Weighted cluster bounds for the depleted Kondo model on the two-leg ladder at n = 1

Spin-½ electrons move on an infinite one-dimensional lattice with sites A, B, C and D in each cell. Each site i of kind A or D also has a localized spin ½, labelled i′. Each cell's bonds, with the far end's cell offset in brackets, are of two types:
  α (legs): A–C, B–D, C–A(1), D–B(1), with t = 1
  β (rungs): A–B, C–D, with t = 0.5
Each site has three bonds.

  H = −Σ_bonds t T_ij + Σ_sites J_K S_i·S_i′,

with T_ij = Σ_σ (c†_iσ c_jσ + h.c.) and S_i the spin at i. Here J_K = −4 on A and D; J_K = 0 on B and C. There is n = 1 electron per site, and e is the ground-state energy per site. How well do clusters of 2 to 6 sites, and stars, bound e from below?

Bounds are rounded outwards (lower ones down, upper ones up), and levels are rounded down unless marked “about”. Unless stated otherwise, gaps and percentages come from the printed numbers.

Single bonds. Sharing each site's terms equally among its bonds writes H as a sum of two-site operators h.
  α, 4 per cell (1 = A, 2 = C): h = −T_12 − (4/3) S_1·S_1′. With N = 0 to 4 electrons the lowest levels are 0, −1/6 − (1/6)√37 ≥ −1.1805, −2.0621, −1/6 − (1/6)√37 ≥ −1.1805 and 0.
  β, 2 per cell (1 = A, 2 = B): h = −0.5 T_12 − (4/3) S_1·S_1′. The levels are 0, −1/6 − (1/6)√10 ≥ −0.6938, −1.0989, −1/6 − (1/6)√10 ≥ −0.6938 and 0.
The minima add, so e ≥ [4 × (−2.0621) + 2 × (−1.0989)]/4 ≥ −2.6116.

Stars. Give each site its own terms and half of each of its bonds. Its neighbours then enter through a single orbital 2, with hopping ½√(Σt²).
  A and D: Σt² = 2 × 1² + 0.5², so h = −0.75 T_12 − 4 S_1·S_1′, with lowest levels 0, −0.5 − 0.25√13 ≥ −1.4014, −1.9296, −0.5 − 0.25√13 ≥ −1.4014 and 0 for N = 0 to 4.
  B and C: Σt² = 2 × 1² + 0.5², so h = −0.75 T_12, with lowest levels 0, −0.75, −1.5, −0.75 and 0 for N = 0 to 4.
So e ≥ [2 × (−1.9296) + 2 × (−1.5000)]/4 = −1.7148.

Upper bounds come from trial states. Uncorrelated sites, filled at random so as to minimize just the on-site terms, have energy −0.5. A Fermi sea among frozen local spins (a net spin of 0.25 per site) gives e ≤ −1.4443. Matrix-product states of bond dimension 16, 40 and 100 give e ≤ −1.4298, −1.4754 and −1.4881, the last with Sᶻ = 1 per cell. A gap is the distance from a lower bound to −1.4881, relative to the energy −0.5 + 1.4881 = 0.9881 gained over the uncorrelated sites.

Anderson's clusters. Averaging a ground state over the lattice's symmetries keeps its energy and gives equivalent terms equal means. The equivalent sites are A ~ D and B ~ C. So if a cluster operator h has the same total coefficient, for each type of term, as one cell of H, then 4e = ⟨h⟩, which is at least the lowest level λ of h over all sectors of particle number and Sᶻ. Particle–hole symmetry makes a chemical potential unnecessary. A cluster's means refer to the lowest state of h, or to a mixture if there are several. The table gives the lower bound on e when each total is shared equally, and when the shares are optimized. Sites are named by position, so B1 is site B of cell 1.
row | sites | shape | bonds | largest sector | equal weights | optimized | gap | seconds
(a) | A0 B0 C0 | path | 1α 1β | 18 | −2.1828 | −2.1828 | 70% | <0.1
(b) | A0 B0 C0 D0 | 4-ring | 2α 2β | 104 | −2.1265 | −2.1265 | 65% | <0.1
(c) | A0 C0 D0 A1 | star | 2α 1β | 173 | −1.8481 | −1.8111 | 33% | 0.1
(d) | A0 B0 C0 D0 A1 | 4-ring, one dangling site | 3α 2β | 650 | −1.8674 | −1.7646 | 28% | 0.6
(e) | A0 B0 C0 D0 A1 B1 | two 4-rings | 4α 3β | 2136 | −1.7440 | −1.6483 | 16% | 3
With equal weights (d) loses to some smaller cluster. At equal size, optimized (c) beats (b) despite having fewer bonds.

Number the sites as listed, from 1. Row (c) has bonds α 12 24, β 23. Its optimized weights round to
  h = −4(T_12 + T_24)/2 − T_23 − 8(S_1·S_1′ + S_4·S_4′)/2.
With 0, 1, 2, … electrons the lowest levels are about 0.00, −3.49, −6.47, −7.15, −7.244, −7.15, −6.47, −3.49, 0.00. The proved minimum gives e ≥ −7.2442/4 ≥ −1.8111.

Row (d) has bonds α 13 24 35, β 12 34. Its optimized weights round to
  h = −2.06 T_13 − 0.12 T_24 − 1.82 T_35 − 0.32 T_12 − 0.68 T_34 − 4.28 S_1·S_1′ − 0.01 S_4·S_4′ − 3.71 S_5·S_5′.
The levels are about 0.00, −3.37, −6.19, −6.89, −6.99, −7.058, −6.99, −6.89, −6.19, −3.37, 0.00. The proved minimum gives e ≥ −7.0582/4 ≥ −1.7646.

Row (e) has bonds α 13 24 35 46, β 12 34 56. In its certificate, h is the sum over rows of the coefficient times the average of the operators.
operators | equal share | mean at equal shares (uncertified) | optimized coefficient, rounded
T_ij on α bonds, total −4:
  T_13, T_35 | 1/2 | 1.35 | 0
  T_24, T_46 | 1/2 | 1.36 | −4
T_ij on β bonds, total −1:
  T_12, T_56 | 2/3 | 0.82 | 0
  T_34 | 1/3 | 0.02 | −1
S_i·S_i′ on A and D, total −8:
  S_1·S_1′, S_5·S_5′ | 2/3 | 0.14 | 0
  S_4·S_4′ | 1/3 | 0.10 | −8
The levels are about 0.00, −4.16, −6.593, −6.593, −6.593, −6.593, −6.593, −6.593, −6.593, −6.593, −6.593, −4.16, 0.00. The proved minimum gives e ≥ −6.5931/4 ≥ −1.6483. Equal weights let ⟨T_12⟩ exceed ⟨T_34⟩ by 0.80, and the optimum brings both to about 0.63. Sites 1 and 5 end up unused.

Reweighting (e) gains 0.0957, or 37% of its gap at equal weights. By the unrounded bounds of separate runs, reweighting only T_ij gives 42% of that gain and only S_i·S_i′ gives 6%.

The gap 0.1602 of (e) splits among the terms of H by the difference of their uncertified means:
term | coefficient per site | mean in the bound | in the best trial state | part of the gap
T_ij on α bonds | −1 | 1.2541 | 1.1375 | 0.1166
T_ij on β bonds | −0.25 | 0.6270 | 0.3249 | 0.0755
S_i·S_i′ on A and D | −2 | 0.1187 | 0.1347 | −0.0320
These approximate parts add up to 0.1601.

Result: −1.6483 ≤ e ≤ −1.4881, a gap of 16%. The lower bound comes from row (e), as worked above. The best mean-field energy found, −1.4443, is too high by 0.0438 to 0.2040.